Handy–Bessis bounds for a symmetric top in the potential 3 cos²θ, with M = 3 and K = −2

A symmetric top, whose axis is at an angle θ to a field, has H = J² + V with V = 3 cos²θ. Energies are in units of the rotational constant B, and leave out the constant (A − B)K². The angular momentum is M = 3 about the field and K = −2 about the axis, and J is not truncated. Bound the lowest level of this sector, E₀.

Bounds, including derived ones, are rounded outwards (lower ones down, upper ones up). Widths and widening factors come from the printed numbers.

Let z = cos θ, with a prime for d/dz. The lowest state has no node, so μₜ = ∫zᵗ Gψ dz, with G = (1 − z)^(5/2) (1 + z)^(1/2), are the moments of a positive measure. For a test function Gh, (H − E)Gh = GR with
  R = (z² − 1)h″ + (8z + 4)h′ + (3z² + 12 − E)h.
At E = E₀, ∫GRψ dz = 0. Taking h = zᵗ gives
  3μₜ₊₂ + [(t + 3)(t + 4) − E]μₜ + 4tμₜ₋₁ − t(t − 1)μₜ₋₂ = 0
With μ₀ = 1, in terms of E and μ₁,
  μ₂ = (−12 + E)/3
  μ₃ = (−4 − 20μ₁ + Eμ₁)/3
  μ₄ = (366 − 42E + E² − 24μ₁)/9
  μ₅ = (312 − 16E + 858μ₁ − 62Eμ₁ + E²μ₁)/9
  μ₆ = (−20736 + 2754E − 98E² + E³ + 2304μ₁ − 72Eμ₁)/27

Their Hankel matrix must be positive, also when weighted by 1 − z². For instance,
  μ₂ − μ₁² = (−12 + E − 3μ₁²)/3 ≥ 0
  μ₂μ₄ − μ₃² = (−4440 + 870E − 54E² + E³ − 192μ₁ − 1200μ₁² + 120Eμ₁² − 3E²μ₁²)/27 ≥ 0
Where that fails, some h has R > 0, which the integral above forbids at E₀. At E = 12.85,
  h = −z² + 3z + 13.7
  h′ = −2z + 3
  h″ = −2
  R = −3z⁴ + 9z³ + 23.95z² + 13.45z + 2.355
R is positive for −1 < z < 1, with minimum 0.15 at z ≈ −0.371. As h > 0 too, the local energy E + R/h exceeds E, and E₀ > 12.85 (Barta).
At E = 13.04,
  h = z² − 0.8z − 6
  h′ = 2z − 0.8
  h″ = 2
  R = 3z⁴ − 2.4z³ − 1.04z² + 2.432z + 1.04
R is positive for −1 < z < 1, with minimum 0.050 at z ≈ −0.512. Here h < 0, so the local energy E + R/h is below E, and E₀ < 13.04.
The table has the best bounds found as more moments are used, each with an exactly checked h. Diagonalization guides the search for E. The interval's width is relative to the first excitation energy in this sector, E₁ − E₀ ≈ 8.01.

moments up to | matrix size | E₀ | width | seconds
z² | 2 | [11.9, 15.1] | 0.40 | 0.03
z⁴ | 3 | [12.87, 13.01] | 0.017 | 0.03
z⁶ | 4 | [12.9345, 12.9367] | 2.7×10⁻⁴ | 0.04
z⁸ | 5 | [12.935787, 12.935806] | 2.4×10⁻⁶ | 0.04
z¹⁰ | 6 | [12.93579467, 12.93579478] | 1.4×10⁻⁸ | 0.04

With moments up to z⁴: leaving out the matrix weighted by 1 − z² widens the interval to [12.69, 13.01], by a factor of 2.3.

E₀ is concave in the coefficient of z² in V, with slope ⟨z²⟩. The same method gives E₀ ≥ 12.6378885 at 2 and E₀ ≥ 13.2202585 at 4. The chords to E₀ ≤ 12.93579478 at 3 put ⟨z²⟩ in [0.284, 0.298], and diagonalization gives 0.291.

Perturbation theory about the free top multiplies its lowest state by 1 + h₁ + h₂ + …, with
  h₁ = (z − z²)/6
  h₂ = (−23z + 32z² − 54z³ + 27z⁴)/2376
Its partial sums, of the terms as rounded, compare with the best bounds on E₀ as follows.

order | energy term | sum | (sum − nearer bound)/(E₁ − E₀)
0 and 1 | 13 | 13.000000000 | 0.0080
2 | −13/198 ≈ −0.065656566 | 12.934343434 | −1.8×10⁻⁴
3 | 269/231660 ≈ 0.001161184 | 12.935504618 | −3.6×10⁻⁵
4 | ≈ 0.000306650 | 12.935811268 | 2.1×10⁻⁶
5 | ≈ −0.000013497 | 12.935797771 | 3.7×10⁻⁷
6 | ≈ −0.000003294 | 12.935794477 | −2.4×10⁻⁸

Let E* be the lowest level for M = 4. With test functions (1 − z)³ (1 + z) h,
  R = (z² − 1)h″ + (10z + 4)h′ + (3z² + 20 − E)h
  3μₜ₊₂ + [(t + 4)(t + 5) − E]μₜ + 4tμₜ₋₁ − t(t − 1)μₜ₋₂ = 0
  μ₂ = (−20 + E)/3
  μ₃ = (−4 − 30μ₁ + Eμ₁)/3
  μ₄ = (846 − 62E + E² − 24μ₁)/9
At E = 20.61,
  h = −z² + 2z + 13.3
  h′ = −2z + 2
  h″ = −2
  R = −3z⁴ + 6z³ + 18.51z² + 10.78z + 1.887
R is positive for −1 < z < 1, with minimum 0.072 at z ≈ −0.378. Also h > 0, so E* > 20.61.
At E = 20.73,
  h = z² − 0.7z − 7.6
  h′ = 2z − 0.7
  h″ = 2
  R = 3z⁴ − 2.1z³ − 1.53z² + 1.511z + 0.748
R is positive for −1 < z < 1, with minimum 0.060 at z ≈ −0.497. Here h < 0, so the local energy E + R/h is below E, and E* < 20.73.
Moments up to z¹⁰ put E* in [20.67576615, 20.67576620], and E* − E₀ in [7.73997137, 7.73997153].